A one-dimensional cluster A₃B with contact forces

The real line holds three bosons A of mass 1 and a fixed centre B. H = Σpᵢ²/2mᵢ + Σgᵢⱼδ(xᵢ − xⱼ) over six pairs (ħ = 1), where g(AA) = −3 and g(AB) = −2. Is A₃B stable, and where is the bottom E of its spectrum?

Decimal bounds, including those on the margin of stability, are rounded outwards (lower ones down, upper ones up). Percentages come from the printed bounds.

A pair of reduced mass μ has the cusp exp(−κ|x|), with κ = −μg: κ(AA) = 3 × 1/2 = 3/2 and κ(AB) = 2 × 1 = 2. So A₂ is bound at −½ × 3/2 × 3 = −9/4 and AB is bound at −½ × 2 × 2 = −2.

Share each particle's kinetic energy equally among its attractive pairs (three for A), which then have reduced masses μ(AA) = 3/2 and μ(AB) = 3. That gives E ≥ −Σμg²/2 = −153/4 = −38.2500.

Barta: E is at least the least Hψ/ψ of any positive ψ. The product ψ of the six cusps cancels every δ, and decays in each gap at the rate a = Σκ of the pairs spanning it. With vᵢ = −∂ᵢ ln ψ/mᵢ, the two orderings up to reflection have
ordering | a | v | Hψ/ψ = −Σ½mv² | probability
AAAB | 5, 7, 6 | −5, −2, 1, 0 | −25/2 − 2 − 1/2 = −15 | 5/11
AABA | 5, 7, 5 | −5, −2, 0, 5 | −25/2 − 2 − 25/2 = −27 | 6/11
The least value, in AABA, proves E ≥ −27. The probabilities go as 1/Πa, and averaging gives E ≤ −237/11 ≤ −21.5454.

The v need not be a gradient. Squaring ∂ᵢ + mᵢvᵢ proves E ≥ −max Σ½mv² whenever the separation speeds of two neighbours, before and after their exchange, add up to at least −2g: 6 for AA and 4 for AB. The centre B keeps v = 0. The optimum rounds to this, with v reversed and negated in mirror images.
ordering | v | Σ½mv²
AAAB | −6, −3, 0, 0 | 22.5
AABA | −5, −2, 0, 4 | 22.5
In AABA, for instance, AA has 2 × 3 = 6, AB has 2 + 2 = 4 with ABAA and BA has 4 + 0 = 4 with AAAB. Hence E ≥ −22.5.

For an upper bound, let the rate in a gap depend freely on the two groups that it separates: a = 4.9 for A–A₂B, 7.3 for B–A₃ and 7.3 for A₂–AB.
ordering | probability | v | Σ½mv² | contacts Σga
AAAB | 0.4016 | −4.9, −2.4, 0, 0 | 14.89 | −14.7 − 21.9 − 14.6 = −51.2
AABA | 0.5984 | −4.9, −2.4, 0, 4.9 | 26.89 | −14.7 − 14.6 − 9.8 = −39.1
The unrounded entries give E ≤ −21.8915, and sums of 3, 8 and 24 such functions, with identical particles told apart and then symmetrized, give −22.0909, −22.1823 and −22.2147 (1.4 s).

Against E ≤ −22.2147, relative gaps are 72% for shared kinetic energy, 22% for Barta and 1.3% for the unrounded v, whose bound is −22.5 (8 ms). Uncertified, the optimum's multipliers (and the trial state) give probability 0.692 (0.647) to AABA and 0.308 (0.353) to AAAB, while ⟨δ⟩ is 2.69 (2.65) for AA and 3.46 (3.42) for AB.

The same bound on the fragments gives thresholds of −9 for B + A₃, at least −8.7294 for A + A₂B and −17/4 for A₂ + AB. So A₃B is stable, by at least 13.2147 and at most 13.5000, against B + A₃.